Grand potential of free fermions on the face-centred cubic lattice with second neighbours at T = 1

The infinite face-centred cubic lattice with second neighbours has a site at each integer (r₁,r₂,r₃). Bonds join sites that differ by (1,0,0), (0,1,0), (0,0,1), (1,−1,0), (1,0,−1), (0,1,−1), (1,−1,−1), (1,−1,1) or (1,1,−1). Spinless fermions hop with the one-particle matrix h, whose elements are −1 on every bond, at zero chemical potential. With Boltzmann's constant 1, bound W = −T ln 2 − Ω, where Ω is the grand potential per site.

Bounds are rounded outwards (lower ones down, upper ones up), and the gaps between them come from the printed numbers.

Over h's eigenvalues ε, Ω = ⟨ε⟩/2 − T⟨ln 2cosh(ε/2T)⟩. So W is the mean of g(x) = ln cosh((1/2)√x) over the spectrum of x = h². As a sum of T ln(1 + x/ν²) over Matsubara frequencies ν, g has derivatives of alternating sign. The largest absolute row sum of h is 18, so x ≤ 324.

Summing the squares in a row of hᵏ gives the diagonal of h²ᵏ.
h²: 18×1² = 18; h⁴: 18² + 12×8² + 30×4² + 12×3² + 24×2² + 6×1² = 1782; h⁶: 120² + 12×105² + 6×87² + 24×54² + 12×36² + 24×30² + 8×21² + 48×15² + 6×12² + 24×9² + 12×7² + 24×6² + 24×3² + 6×1² = 318060.

For k = 0, 1, …, the moments mₖ = ⟨xᵏ⟩ begin 1, 18, 1782, 318060, 68383350, 16092293868, 4007030385204. The means of (324 − x)xᵏ begin 306, 4050, 259308, 34668090, 6063911532, 1206872828028.

A Gauss, Radau or Lobatto rule replaces the spectrum by a few weighted nodes with the same moments up to order K, fixing none, one or both ends of x's range as nodes. The others are the roots of a polynomial that is orthogonal under the weight which vanishes at those ends. The rule integrates a Hermite interpolant of g, whose remainder has one sign, so rules with a node at 0 give lower bounds and the others upper bounds.
K = 1: Lobatto gives (17/18) g(0) + (1/18) g(324), so W ≥ 0.461.
   Gauss gives g(18), so W ≤ 1.443.
K = 2: Radau gives (9/11) g(0) + (2/11) g(99), so W ≥ 0.778.
   Radau gives (578/587) g(225/17) + (9/587) g(324) ≈ 1.1342 + 0.1274, so W ≤ 1.262.
K = 3: Lobatto gives 0.7492 g(0) + 0.243313 g(4802/75) + 0.0074737 g(324) ≈ 0 + 0.80488 + 0.06208, so W ≥ 0.866.
   Gauss, from the roots of 27x² − 5296x + 47214, gives 0.9513 g(9.362) + 0.04869 g(186.8) ≈ 0.840 + 0.299, so W ≤ 1.139.
K = 4: Radau, from the roots of 7869x² − 2049745x + 63879525, gives 0.6419 g(0) + 0.3313 g(36.19) + 0.02680 g(224.3) ≈ 0 + 0.7677 + 0.1821, so W ≥ 0.949.
   Radau, from the roots of 194277x² − 29500735x + 225818289, gives 0.93185 g(8.085) + 0.064445 g(143.8) + 0.0037070 g(324) ≈ 0.732 + 0.342 + 0.031, so W ≤ 1.105.

Gaps are relative to the last row's midpoint, W ≈ 1.04, and some odd K are skipped.
K | W ≥ | W ≤ | gap/W
5 | 0.981 | 1.077 | 9.2%
6 | 1.005 | 1.064 | 5.7%
7 | 1.016 | 1.054 | 3.7%
8 | 1.023 | 1.048 | 2.4%
10 | 1.030 | 1.041 | 1.1%
12 | 1.0330 | 1.0375 | 0.43%
14 | 1.0343 | 1.0363 | 0.19%
These rules and 14 exact moments took 0.2 s. The high-temperature series begins 9/4 − 297/32 + 1767/16 − 1845265/1024 ≈ −1699, with growing terms. At K = 8, knowing only x ≤ 648 gives W ≤ 1.051, and having no ceiling W ≤ 1.054, which multiply the gap by 1.1 and 1.2.

Now reverse the hopping's sign on the (0,1,0) and (1,−1,0) bonds.
h²: 18×1² = 18; h⁴: 18² + 2×8² + 22×4² + 12×3² + 24×2² + 6×1² = 1014; h⁶: 2×81² + 6×63² + 8×57² + 4×30² + 24² + 4×21² + 32×18² + 24×15² + 14×12² + 18×9² + 12×7² + 36×6² + 60×3² + 6×1² = 90540.
The moments become 1, 18, 1014, 90540, 10376310, 1376905068, …, first differing at m₂. With the same K for both models, it takes K = 5 to prove that this lowers Ω, by W ≥ 1.093 against the old bound, W ≤ 1.077.